Nine spin-polarized electrons on Haldane's sphere at 2l = 13 with Coulomb repulsion in the n = 2 level

N = 9 spin-polarized electrons share the 14 orbitals of one Landau level on a sphere, a finite shell with l = 13/2. That is one flux quantum above the value 2l = (5/3) N − 3 of the Read–Rezayi ν = 3/5 state. With n_m the number of pairs of angular momentum 2l − m (m odd), and Haldane's pseudopotentials V_m as coefficients,
H = 0.5038 n₁ + 0.4754 n₃ + 0.4177 n₅ + 0.344 n₇ + 0.3121 n₉ + 0.2963 n₁₁ + 0.2903 n₁₃.
These are the rounded values for 1/r (in units of e²/εℓ) in the n = 2 Landau level, with r the chord in magnetic lengths ℓ and radius √(9/2). There is no neutralizing background. Bound the ground-state energy E.

Bounds are rounded outwards (lower ones down, upper ones up), and the certificate's constant down. Gaps come from the printed numbers.

The 7 numbers n_m ≥ 0 sum to 36. Spread evenly over the pair states they give 15.323, the mean energy of all 2,002 states. The occupations 00111111111000 of the L_z orbitals give E ≤ 15.072. An unrestricted determinant (90 ms) gives E ≤ 15.064. The best vector in 102 occupation states (30 ms) gives E ≤ 15.022. Gaps to the best upper bound are given as shares of the 0.301 gained below that mean.

Minimizing ⟨H⟩ over mean n_m, under conditions that every state obeys, bounds E from below. The rank-k density multipole has the square G_k = 9 + 2 Σ R_k(m) n_m ≥ 0, where the 6j symbol in R_k(m) = 14(−1)^m{13/2 13/2 13−m; 13/2 13/2 k} makes it a polynomial in x = (13 − m)(14 − m)/97.5 − 1: R₁ = x, R₂ = (195 x² + 2 x − 65)/128. The five holes form h_m = n_m − (2/7) w_m ≥ 0 pairs in a channel of w_m states, so n₁ ≥ 50/7, n₃ ≥ 6, n₅ ≥ 34/7 and so on.
With G₁ alone, the minimum 14.549 has n₁ ≈ 17.29 and n₉ ≈ 18.71, where R₁ ≈ 0.600, −0.795 and G₁ = 0. Dually, with rounded multipliers, every V_m ≥ 0.4213 + 0.1374 R₁, and Σ R_k n_m ≥ −4.5, so E ≥ 36·0.4213 − 4.5·0.1374 ≥ 14.548.
With G₁, …, G₃ alone, the minimum 14.554 has n₁ ≈ 16.50, n₇ ≈ 4.88 and n₉ ≈ 14.62, where R₃ ≈ −0.356, 0.411, −0.043 and G₁ = G₃ = 0. Dually, again with rounded multipliers, every V_m ≥ 0.4216 + 0.1378 R₁ + 0.0018 R₃, so E ≥ 36·0.4216 − 4.5·0.1396 ≥ 14.549.
With G₁, …, G₄ alone, the minimum 14.762 has n₁ ≈ 14.39, n₅ ≈ 5.16, n₇ ≈ 10.84 and n₁₃ ≈ 5.61, where R₄ ≈ −0.485, 0.188, −0.378, 1.000 and G₁ = G₃ = G₄ = 0.
With G₁, …, G₅ alone, the minimum 14.853 has n₁ ≈ 11.05, n₃ ≈ 7.33, n₇ ≈ 12.44, n₁₁ ≈ 3.21 and n₁₃ ≈ 1.98, where R₅ ≈ −0.400, 0.326, 0.016, −0.212, −1.000 and G₁ = G₃ = G₄ = G₅ = 0.
Each row gives the bound, and the multipole that its minimum violates most, both from unrounded n_m.
conditions | E ≥ | gap | worst multipole | time
G_k, k ≤ 1 | 14.549 | 157% | G₄ = −18 | <1 ms
G_k, k ≤ 2 | 14.549 | 157% | G₄ = −18 | <1 ms
G_k, k ≤ 3 | 14.554 | 155% | G₄ = −19 | <1 ms
G_k, k ≤ 4 | 14.762 | 86% | G₅ = −17 | <1 ms
G_k, k ≤ 5 | 14.853 | 56% | G₇ = −8.4 | <1 ms
G_k, k ≤ 6 | 14.853 | 56% | G₇ = −8.4 | <1 ms
G_k, k ≤ 8 | 14.876 | 49% | all ≥ 0 | 1 ms
all G_k, holes | 14.942 | 27% | all ≥ 0 | 3 ms
Onsager's choice, subtracting the potential's own multipole expansion, gives 14.291 (gap 243%).

A rounded certificate for the full linear program subtracts
0.06939 G₁ + 0.00103 G₃ + 0.00346 G₄ + 0.0002 G₉ + 0.03147 h₃ + 0.02749 h₅
from H, leaving the constant −0.34438 and pair energies ≥ 0.42461. So E ≥ 36·0.42461 − 0.34438 ≥ 14.941. The best trial state's excess of 0.081 over that sits, by unrounded values, in G₁ (44%), h₃ (29%), h₅ (14%) and G₄ (8%), with the other 5% in smaller terms. The unrounded certificate, which isn't printed, proves the stronger 14.942.

For cubic O, O†O + OO† has no three-body part, so it constrains the n_m too. Its positivity for O = a†a†a† (T1: 15 blocks up to 2×2, 30 ms) gives 14.944 (gap 26%). Adding O = a†a†a (T2: 19 blocks up to 7×7, 70 ms) gives 14.970 (gap 17%). In all, 14.970 ≤ E ≤ 15.022, with the lower bound from the run with T2, whose own certificate isn't printed.

The mean n_m at each optimum, and the structure factor from all the unrounded n_m (uncertified):
m | x | spread evenly | linear program | + T1, T2 | best trial
1 | 0.60 | 9.89 | 11.16 | 10.37 | 10.38
3 | 0.13 | 8.31 | 6.00 | 6.59 | 6.74
5 | −0.26 | 6.73 | 4.86 | 4.88 | 5.27
7 | −0.57 | 5.14 | 3.88 | 6.97 | 6.24
9 | −0.79 | 3.56 | 7.38 | 3.17 | 3.68
11 | −0.94 | 1.98 | 1.67 | 3.75 | 3.32
13 | −1.00 | 0.40 | 1.06 | 0.29 | 0.37
G_k/9 for k = 1, …, 12, linear program: 0, 1.29, 0, 0, 0.49, 0.12, 0.42, 0.87, 0, 1.01, 0.51, 0.20.
+ T1, T2: 0.00, 0.99, 0.23, 0.16, 0.27, 0.55, 0.36, 0.24, 0.98, 0.29, 0.43, 0.34.
Best trial: 0.06, 0.93, 0.22, 0.19, 0.30, 0.46, 0.40, 0.32, 0.78, 0.37, 0.45, 0.33.

Adding ⟨H⟩ ≤ 15.022 and extremizing each quantity proves that every ground state has 9.12 ≤ ⟨n₁⟩ ≤ 10.57, 6.05 ≤ ⟨n₃⟩ ≤ 8.23, 4.65 ≤ ⟨G₂⟩ ≤ 9.48 and G₁ ≤ 0.677. As L(L + 1) = 48.75 G₁, its angular momentum is L ≤ 9/2, out of a possible 45/2.